Lowest level of a polyomino of 17 squares with repulsive, free and hard walls

· · A B · ·
· · C D E ·
· · F G H I
· · J K L ·
M N O P Q ·

In the union of these 17 unit squares, a particle has the energy ∫|∇ψ|² + ∮αψ², so that ∂ψ/∂n + αψ = 0 on the boundary. Here α = ∞ (hard, ψ = 0) along the left of ACFJ, the right of E and the top of I; α = 0 (free, or Neumann) along the top of AB, the right of I and the bottom of I; and α = 3 on every other wall. Bound the lowest eigenvalue λ, in the continuum. How does λ respond to a change of one wall?

Bounds are rounded outwards (lower ones down, upper ones up). Gaps come from the printed bounds.

Along a straight run of squares, the energy per unit probability is at least the lowest level of an interval with the same length and end coefficients.

direction | runs | length | α at the ends | level ≥
along x | AB | 2 | 3, ∞ | 1.844
along x | CDE | 3 | ∞, ∞ | 1.096
along x | FGHI | 4 | 0, ∞ | 0.154
along x | JKL | 3 | 3, ∞ | 0.893
along x | MNOPQ | 5 | 3, 3 | 0.308
along y | ACFJO, BDGKP | 5 | 0, 3 | 0.086
along y | EHLQ | 4 | 3, 3 | 0.455
along y | I | 1 | 0, ∞ | 2.467
along y | M, N | 1 | 3, 3 | 3.906

No square's two runs are cheaper than F's, so slicing gives λ ≥ 0.24.

From above, try a piecewise bilinear ψ with these corner values:

 ·  ·  0  7  2  ·  ·
 ·  ·  0  9  5  0  ·
 ·  ·  0 13 14  0  0
 ·  ·  0 15 17  7  3
 0  0  0 11 13  4  ·
 0  0  1  3  4  1  ·

Summed over A to Q, ∫|∇ψ|² = (394 + 160 + 766 + 292 + 744 + 1186 + 52 + 1030 + 190 + 1054 + 120 + 616 + 0 + 4 + 408 + 448 + 468)/6 = 1322 and ∫ψ² = (772 + 1270 + 1468 + 3922 + 1164 + 2356 + 7858 + 3760 + 316 + 2044 + 7116 + 4090 + 0 + 4 + 690 + 2386 + 1314)/36 = 6755/6. The integral of ψ² is 250/3 where α = 3. So λ ≤ 9432/6755 ≤ 1.397.

Hersch's method gives each shared edge its own number p, and adds p∫ψ² over that edge to the energy on one side and −p∫ψ² on the other, which changes nothing in total. Each square then separates into intervals with these Robin coefficients at their ends (α at walls), and λ is at least the lowest square's level. The table gives each interval's two coefficients and its ground state, with rounded constants and coordinates measured within the square, and adds up the exact levels, each rounded down.

square | x ends: ground state | y ends: ground state | level ≥
A | (∞, −0.42): sin(1.25x) | (−0.32, 0): cosh(0.598(1−y)) | 1.551 − 0.358 = 1.193
B | (0.42, 3): sin(1.42(1−x) + 0.44) | (−0.65, 0): cosh(0.905(1−y)) | 2.009 − 0.819 = 1.190
C | (∞, −0.58): sin(1.08x) | (−0.22, 0.32): sin(0.169(1−y) + 0.49) | 1.159 + 0.028 = 1.187
D | (0.58, 0.56): cos(1.02x − 0.52) | (−0.29, 0.65): sin(0.391(1−y) + 0.54) | 1.039 + 0.152 = 1.191
E | (−0.56, ∞): sin(1.10(1−x)) | (−0.76, 3): sinh(0.151(1−y) + 0.051) | 1.209 − 0.023 = 1.186
F | (∞, −0.68): sin(0.949x) | (0.08, 0.22): cos(0.537y − 0.15) | 0.900 + 0.288 = 1.188
G | (0.68, 0.29): cos(0.932x − 0.63) | (0.05, 0.29): cos(0.564y − 0.088) | 0.868 + 0.317 = 1.185
H | (−0.29, 0.91): sin(0.542(1−x) + 0.54) | (0.26, 0.76): cos(0.945y − 0.27) | 0.294 + 0.893 = 1.187
I | (−0.91, 0): cosh(1.12(1−x)) | (0, ∞): cos(πy/2) | −1.265 + 2.467 = 1.202
J | (∞, −0.62): sin(1.03x) | (0.24, −0.08): cos(0.366y − 0.58) | 1.057 + 0.133 = 1.190
K | (0.62, 0.24): cos(0.880x − 0.61) | (0.57, −0.05): cos(0.646y − 0.72) | 0.774 + 0.417 = 1.191
L | (−0.24, 3): sin(1.01(1−x) + 0.33) | (0.6, −0.26): cos(0.406y − 0.98) | 1.025 + 0.165 = 1.190
M | (3, −1.68): sinh(1.64x + 0.62) | (3, 3): sin(1.98y + 0.58) | −2.702 + 3.906 = 1.204
N | (1.68, −1.65): sinh(1.65x + 2.3) | (3, 3): sin(1.98y + 0.58) | −2.719 + 3.906 = 1.187
O | (1.65, −0.54): sin(0.399x + 0.24) | (3, −0.24): sin(1.01y + 0.33) | 0.159 + 1.025 = 1.184
P | (0.54, 0.33): cos(0.896x − 0.54) | (3, −0.57): sin(0.627y + 0.21) | 0.802 + 0.393 = 1.195
Q | (−0.33, 3): sin(0.929(1−x) + 0.30) | (3, −0.6): sin(0.574y + 0.19) | 0.863 + 0.330 = 1.193

Hence λ ≥ 1.184, set by O. Subdividing tightens this. Each row below uses the optimal p on its grid for the lower bound, and Rayleigh–Ritz with piecewise biquadratic functions for the upper one. Graded parts grow as 1:3:5:… from both ends.

parts per side | numbers p | functions | lower | upper | gap/upper | time
1 | 23 | 77 | 1.190 | 1.250 | 4.8% | 6 ms
2 equal | 114 | 291 | 1.216 | 1.244 | 2.3% | 10 ms
4 graded | 500 | 1127 | 1.2308 | 1.2404 | 0.77% | 40 ms
8 graded | 2088 | 4431 | 1.2364 | 1.2396 | 0.26% | 0.1 s
16 graded | 8528 | 17567 | 1.23829 | 1.23929 | 0.081% | 1.0 s

With a single wall changed, the same two methods give these enclosures of λ, for seven of the twelve walls.

wall | α | lower | upper
left of ACFJ | ∞ → 0 | 0.4487 | 0.4491
top of AB | 0 → ∞ | 1.277 | 1.279
top of I | ∞ → 0 | 0.956 | 0.983
right of E | ∞ → 0 | 1.155 | 1.165
right of I | 0 → ∞ | 1.252 | 1.254
bottom of I | 0 → ∞ | 1.291 | 1.296
top of E | 3 → 0 | 1.194 | 1.197